Onsager's bound for 66 line charges in a round harmonic trap

66 classical line charges (or point vortices) move in a plane: 50 of kind A (charge q = 1), 8 of kind B (charge q = 2) and 8 of kind C (charge q = 8). A pair at distance r has the energy −qq′ ln r, and the trap gives each particle qρ²/2, where ρ is its distance from the centre. Enclose the lowest energy E₀.

Bounds are rounded outwards (lower ones down, upper ones up). Gaps come from the printed bounds.

Onsager's idea is to smear each charge over a disc of radius a. By Newton's theorem that can only lower the repulsions, and it adds the self-energy q²(1/8 − ½ ln a). The result is a charged fluid, whose energy is convex in its density, so it can't lie below the fluid's equilibrium.

The fluid. A layer that encloses the charge y balances at ρ² = y, and adds (y/2)(1 − ln y) per unit charge, whose integral is y²(3/8 − ¼ ln y). Here y runs from 0 to 130, so ρ runs from 0 to 11.4018 and the energy is −14227.833.

Smearing also raises a particle's trap energy by (1/4)qa². The two costs are least at a² = q, when the disc has the fluid's density, and then total q²(3/8 − ½ ln a). The table uses the unrounded a.
kind | a | cost each | cost in all
A | 1 | 0.375 | 18.750
B | 1.4142 | 0.80685 | 6.455
C | 2.8284 | −9.27106 | −74.168
Subtracting (−48.963) gives E₀ ≥ −14178.870.

The best of 300 numerical descents gives −14178.870 ≤ E₀ ≤ −14178.144. Its particles lie at these ρ:
kind | fluid | crystal | 2a | median distance to the nearest particle of any kind
A | 0.00–11.40 | 50 at 1.65–10.71 | 2.00 | 1.77
B | 0.00–11.40 | 1 at 3.02, 1 at 5.42, 1 at 5.98, 1 at 7.70, 2 at 8.30–8.59, 2 at 10.03–10.08 | 2.83 | 2.13
C | 0.00–11.40 | 1 at 2.31, 1 at 5.36, 6 at 8.71–8.82 | 5.66 | 3.51

Overlapping discs account for 12.8% of the gap (uncertified, from unrounded values): 52 AA pairs within 2.00, the closest at 1.62 (3.1%); 23 AB pairs within 2.41, the closest at 2.07 (2.3%); 48 AC pairs within 3.83, the closest at 3.43 (5.9%); 4 BB pairs within 2.83, the closest at 2.38 (1.1%); 6 BC pairs within 4.24, the closest at 3.97 (0.3%) and 3 CC pairs within 5.66, the closest at 5.52 (0.1%). The rest is the smeared crystal's energy above the fluid's. Relative to Σq² = 594, the gap is 0.12%. Other shapes, each at its best size, do no better:
smearing | lower bound | gap
hollow rings | −14207.6 | 5.0%
Gaussian clouds | −14190.4 | 2.1%
discs of one radius, 2.138 | −14225.0 | 7.9%